Ternary alloy on the bcc lattice: how to share the energy among clusters

The infinite bcc lattice consists of the integer points (x, y, z) with all three coordinates even or all odd, with metric R² = x² + y² + z². Each site holds an atom X, Y or Z. An X or Y has the energy −μ, and a pair of them has V, labelled by its symmetry class and species. Z has no energy.

class | R² | example | pairs per site
1 | 3 | (0,0,0) to (1,1,1) | 4
3 | 8 | (0,0,0) to (2,2,0) | 6

Bound the ground-state energy per site, E₀, for (V₁_XX, V₁_YY, V₁_XY, V₃_XX, V₃_YY, V₃_XY, μ_X, μ_Y) = (5, −2, 3, 2, 3, −1, 9, 11), (6, 3, 3, 2, 3, −3, 19, 15) and (4, 3, 2, 1, −1, −1, 15, 14).

With θ and P the fractions of sites and of ordered pairs that hold those species, the energy per site is E = 4V₁_XX P₁_XX + 4V₁_YY P₁_YY + 8V₁_XY P₁_XY + 6V₃_XX P₃_XX + 6V₃_YY P₃_YY + 12V₃_XY P₃_XY − μ_X θ_X − μ_Y θ_Y. If a cluster's energy ε averages to E over its symmetry images, then E₀ ≥ min ε. Equal shares divide each coefficient by the number of such terms in the cluster. Optimized shares, from a linear program, move weight between terms that are congruent under the lattice's symmetries. Consistent marginals also allow differences of congruent products that are not in H, which average to zero too. Every bound is checked exactly on all states. The clusters need not be nested, and a site's letter also stands for its value.

sites | cluster | terms in θ_X, θ_Y, P₁_XX, P₁_YY, P₁_XY, P₃_XX, P₃_YY, P₃_XY | states up to symmetry
5 | a (0,0,0), b (2,2,0), c (1,1,1), d (2,0,2), e (0,2,2) | 5, 5, 4, 4, 8, 6, 6, 12 | 45
6 | a (1,1,−1), b (2,0,0), c (0,2,0), d (1,−1,1), e (−1,1,1), f (0,0,2) | 6, 6, 6, 6, 12, 6, 6, 12 | 92
7 | a (0,0,0), b (0,2,0), c (2,2,0), d (1,1,1), e (0,0,2), f (2,0,2), g (2,2,2) | 7, 7, 6, 6, 12, 6, 6, 12 | 276
9 | a (0,0,0), b (2,0,0), c (0,2,0), d (2,2,0), e (1,1,1), f (0,0,2), g (2,0,2), k (0,2,2), l (2,2,2) | 9, 9, 8, 8, 16, 12, 12, 24 | 801

For (5, −2, 3, 2, 3, −1, 9, 11), take species X where z ≡ 0 mod 5; species Y for 2, 3; otherwise species Z (5-site cell). Its moments (θ_X, θ_Y, P₁_XX, P₁_YY, P₁_XY, P₃_XX, P₃_YY, P₃_XY) are (1/5, 2/5, 0, 1/5, 0, 1/15, 2/15, 2/15), so E₀ ≤ −31/5. The table gives a lowest state of each cluster under equal shares, and its lower bounds. Gaps, in brackets, are relative to the ordering energy (a uniformly random configuration’s energy minus this one’s), −2/3 + 31/5 = 83/15. Consistent marginals gain nothing over optimized shares on these clusters. An entry “same” repeats the bound to its left.

sites | lowest state | equal | optimized
5 | ZXYYY | −42/5 (40%) | −31/5
6 | ZXYZYY | −26/3 (45%) | same
7 | XXYYYYY | −205/21 (64%) | −20/3 (8.4%)
9 | ZZXXYYYYY | −73/9 (35%) | −31/5

So E₀ = −31/5. On 5 sites equal shares pick ZXYYY, which, averaged over the cluster's symmetries, gives ⟨cʸ⟩ = 1 but ⟨aʸ⟩ = 1/2 (aˣ is 1 if a holds X, and otherwise 0), although these are congruent.

For (6, 3, 3, 2, 3, −3, 19, 15), take species Y at (0,0,0); species X at (0,0,2); otherwise species Z, with periods (0,2,0), (2,0,2), (2,0,−2) (4-site cell). Its moments are (1/4, 1/4, 0, 0, 0, 1/12, 1/12, 1/6), so E₀ ≤ −12. Gaps, in brackets, are relative to the ordering energy, −16/3 + 12 = 20/3. Consistent marginals gain nothing over optimized shares on these clusters.

sites | lowest state | equal | optimized
5 | XXZYY | −103/5 (129%) | −12
6 | ZXYYXZ | −40/3 (20%) | same
7 | XXXZXYY | −162/7 (167%) | −77/6 (13%)
9 | XXXXZYYYY | −199/9 (152%) | −12

So E₀ = −12.

For (4, 3, 2, 1, −1, −1, 15, 14), take species X at (0,0,0); species Y at (2,0,0), (0,2,0), (0,0,2); otherwise species Z, with periods (2,2,2), (2,−2,2), (−2,2,2) (8-site cell). Its moments are (1/8, 3/8, 0, 0, 0, 0, 1/4, 1/8), so E₀ ≤ −81/8. Gaps, in brackets, are relative to the ordering energy, −55/9 + 81/8 = 289/72. Consistent marginals gain nothing over optimized shares on these clusters.

sites | lowest state | equal | optimized
5 | XYZYY | −87/5 (181%) | −81/8
6 | XYYYYX | −11 (22%) | same
7 | XXYZYYY | −128/7 (203%) | −41/4 (3.1%)
9 | XXYYZYYYY | −56/3 (213%) | −81/8

So E₀ = −81/8.

The linear programs for the two largest clusters took 0.09 s on 7 sites and 0.2 s on 9 sites.